Is there a gap in a qutrit chain with the move 11 ↔ 20?

Each site of an infinite chain has the states |0⟩, |1⟩, |2⟩, and H = Σhᵢ, where hᵢ acts on 2 consecutive sites as P₁ + P₂, with orthogonal projectors on
P₁: 3|11⟩ − |20⟩
P₂: the span of |00⟩, |10⟩, |12⟩
Bound Δ, the infimum of the positive spectrum over all finite defects and domain walls between zero-energy states.

All bounds are rounded outwards (lower ones down, upper ones up). The percentage width comes from the printed bounds, as does the percentage after “at least”, which is rounded down.

The moves conserve the count N(1) + 2N(2). Up to period 3, the repeating pattern on which no term acts is 2.

Upper bounds. H maps a finite defect in such patterns only to other shapes and positions of it, and any positive level among these is at least Δ. A search of thousands of defects for low levels gave these examples:
- …222 000 222… and …222 1100 222… form a closed class, which stays in place. On it 10H = [[21,−3], [−3,29]]. Here the lowest level is 2.
- …222 1 222… cannot move. On it H = 1.
- …222 0 222… and …222 11 222… form a closed class, which stays in place. On it 10H = [[1,−3], [−3,19]]. Here the lowest level is (10 − 3√10)/10 ≤ 0.0513168.

On 3 sites, h₁+h₂ splits the strings on which it acts into connected classes:
000 (and 1 more with this spectrum): 2
001 (and 9 more with this spectrum): 1
011 020 (and 1 more with this spectrum): [[9,−3], [−3,1]]/10, eigenvalues 0, 1
110 200: [[19,−3], [−3,11]]/10, eigenvalues 1, 2
111 120 201: [[18,−3,−3], [−3,11,0], [−3,0,1]]/10, characteristic polynomial (x − 1)(100x² − 200x + 9), eigenvalues (10 − √91)/10, 1, (10 + √91)/10
112 202: [[19,−3], [−3,1]]/10, characteristic polynomial 10x² − 20x + 1, eigenvalues (10 − 3√10)/10, (10 + 3√10)/10

A short certificate, checked exactly, is M = 0.951{h₁,h₂} + 0.044{h₂,h₃} + 0.005{h₃,h₄} + 0.2{h₁,h₃} + 0.8{h₂,h₄} + {h₁,h₄} + ΣᵢΣ_P aᵢ(P) Pᵢ ≥ 0, where h = ΣP:
projector | a₁, a₂, a₃, a₄ | 1 − Σa
P₁ | 0.902, 0.043, 0.007, 0.004 | 0.044
P₂ | 0.001, 0.904, 0.047, 0.004 | 0.044
The anticommutators have total weight 1 at each distance up to 3, as in H², and farther terms commute and have products ≥ 0. So the translates of M add up to at most H² − 0.044H, and Δ ≥ 0.044.

Lower bounds. Let εₘ be the least nonzero level of m consecutive terms with open ends. Terms more than 1 apart commute, so their products are ≥ 0, and ‖h‖ ≤ 1. Squaring the block and adding its translates, as Knabe did, then gives Δ ≥ (mεₘ − 1)/(m − 1), which no length below makes positive. More flexibly, a semidefinite program makes Σᵢⱼhᵢhⱼ/(m − |i − j|) − γΣhᵢ/m + Y⊗1 − 1⊗Y ≥ 0 on the block, where Y acts on the excited states of m − 1 terms, within each class of strings that they connect. Over all translates Y cancels and only distant products are missing, so H² ≥ γH and Δ ≥ γ.
m | largest matrix | εₘ ≥ | in the class of | unknowns in Y | γ | seconds
2 | 3 | 0.0460 | 111 | 4 | fails (≈ −0.91) | 0.03
3 | 5 | 0.0460 | 0111 | 26 | 0.0513166 | 0.2
4 | 8 | 0.0460 | 02111 | – | not run | 0.04
5 | 13 | 0.0460 | 022111 | – | not run | 0.1
6 | 21 | 0.0460 | 0222111 | – | not run | 0.3

What mattered at m = 3. Each version of that inequality is limited by a worst block state (uncertified), whose products at distance 0, 1, … add up to about the best γ, in units of its energy. With Y = 0 it has ≈0, 50, 50% of its energy on successive terms (averaged over degenerate states), whereas Y forces equal shares.
version | % of its energy in the leading parts of h | products by distance | γ
Y = 0 | P₁: 95, P₂: 5 | 1.000, −1.431, ≈0 | none
no products beyond distance 1 | P₂: 51, P₁: 49 | 1.0000, −0.9669 | 0.0330
full | P₁: 50, P₂: 50 | 1.0000, −0.9487, ≈0 | 0.0513166

So 0.0513166 ≤ Δ ≤ 0.0513168, a width of under 0.001% of the upper bound. The level ε₆ ≤ 0.0461, with ≈0, ≈0, ≈0, ≈0, 50, 50% of its energy on successive terms (averaged over its degenerate states), lies at least 10% below Δ: the ends put it inside the bulk gap.